Bounds on the magnetization curve of the spin-1/2 Heisenberg antiferromagnet on the honeycomb lattice with third-neighbour bonds, J = (1, 1/3)

Spins 1/2 sit on the infinite honeycomb lattice with third-neighbour bonds. Its 2D cell has two sites (A1, A2), and A2(−1,0) is A2 shifted by (−1,0) cells. Each cell's six bonds form two symmetry classes:
class 1, J₁ = 1: A1–A2, A1–A2(−1,0), A1–A2(0,−1) (first neighbours, making a connected net)
class 2, J₂ = 1/3: A1–A2(1,−1), A1–A2(−1,1), A1–A2(−1,−1) (third neighbours, making separate nets)
H = Σ J Sᵢ·Sⱼ − h Σ Sᶻᵢ counts each bond once, with ħ = 1. Bound the ground-state energy per site e at every h ≥ 0, and the field h* at which all spins become polarized.

Decimal bounds and ranges are rounded outwards (lower ends down, upper ends up). Gaps come from the rounded bounds.

Let c₁, c₂ be the mean of ⟨S·S⟩ over each class, and m that of ⟨Sᶻ⟩. Then e = (3/2)c₁ + (1/2)c₂ − hm. A piece with total spin T has Tᶻ ≤ T, so any rising line under its levels, plotted against T, is an operator inequality in Tᶻ. Averaged over the piece's symmetry copies, it holds for these means in any state. S₁, S₂, … are a piece's spins as listed, and a sum of spins shares its letter with its quantum number.

The bond A1–A2 has levels −3/4, 1/4 at T = 0, 1, so c₁ ≥ max[−3/4, 2m − 3/4].
The bond A1–A2(1,−1) likewise gives c₂ ≥ max[−3/4, 2m − 3/4].
(a) On the four-arm star {A1, A2, A2(−1,0), A2(0,−1), A2(1,−1)}, K = S₂+S₃+S₄+S₅ and T = S₁+K give S₁·K = (1/2)T(T+1) − (1/2)K(K+1) − 3/8. Its lowest level for each T is −1, −3/2, 1 at T = 1/2, 3/2, 5/2, and Tᶻ averages to 5m. So
  3c₁ + c₂ ≥ max[−3/2, (25/2)m − 21/4].
(b) On the square {A1, A1(1,0), A2, A2(0,−1)} (opposite corners first), K = S₁+S₂, L = S₃+S₄ and T = K+L give K·L = (1/2)T(T+1) − (1/2)L(L+1) − (1/2)K(K+1). Its lowest level for each T is −2, −1, 1 at T = 0, 1, 2, and Tᶻ averages to 4m. So
  3c₁ + c₂ ≥ max[−2, 4m − 2, 8m − 3].

Minimizing e under these, with c₁ ≤ 1/4, c₂ ≤ 1/4 and |m| ≤ 1/2, gives a broken line:
h | optimal c₁, c₂ | optimal m | e ≥
0 to 2 | −1/3, −1/2 | 1/8 | −3/4 − (1/8)h
2 to 4 | −1/4, −1/4 | 1/4 | −1/2 − (1/4)h
above 4 | 1/4, 1/4 | 1/2 | 1/2 − (1/2)h
As e is concave in h, and its slope is at least −1/2, only the corners need proof, each by a positive combination of the inequalities:
  h = 0: e = (1/2)(3c₁ + c₂) ≥ −3/4
  h = 2: e = (1/2)(3c₁ + c₂ − 4m) ≥ −1
  h = 4: e = (3/2)(c₁ − 2m) + (1/2)(c₂ − 2m) ≥ −9/8 − 3/8 = −3/2

Trial states give upper bounds. In the cone state the spins have azimuth 0° at A1, 180° at A2 in every cell, and one polar angle θ. So e ≤ −(1/2) sin²θ + (1/2) cos²θ − (1/2)h cos θ, which is least at cos θ = (1/4)h, up to 1.
State 1 has A1 down and the rest up: c₁ = −1/4, c₂ = −1/4 and m = 0, so e ≤ −1/2.
State 2 has all spins up: c₁ = 1/4, c₂ = 1/4 and m = 1/2, so e ≤ 1/2 − (1/2)h.

The pieces are added one at a time below. Gaps are relative to 0.500, the size of the trial energy at h = 0. The last column is what the inequalities allow once e is at most the trial energy, before that is rounded.
h | e ≥ from bonds | with (a) | with (b) | e ≤ | gap | m over its saturated value
0 | −1.500 | −0.750 | −0.750 | −0.500 (state 1) | 50% | ≤ 0.50
1 | −1.500 | −0.938 | −0.875 | −0.562 (cone) | 63% | ≤ 0.63
2 | −1.500 | −1.125 | −1.000 | −0.750 (cone) | 50% | ≤ 0.75
3 | −1.500 | −1.313 | −1.250 | −1.062 (cone) | 38% | 0.20 to 0.88

Above h = 4 the lower bound equals the polarized state's energy, so h* ≤ 4. The cone is lower than that state up to h = 4. So h* = 4 exactly.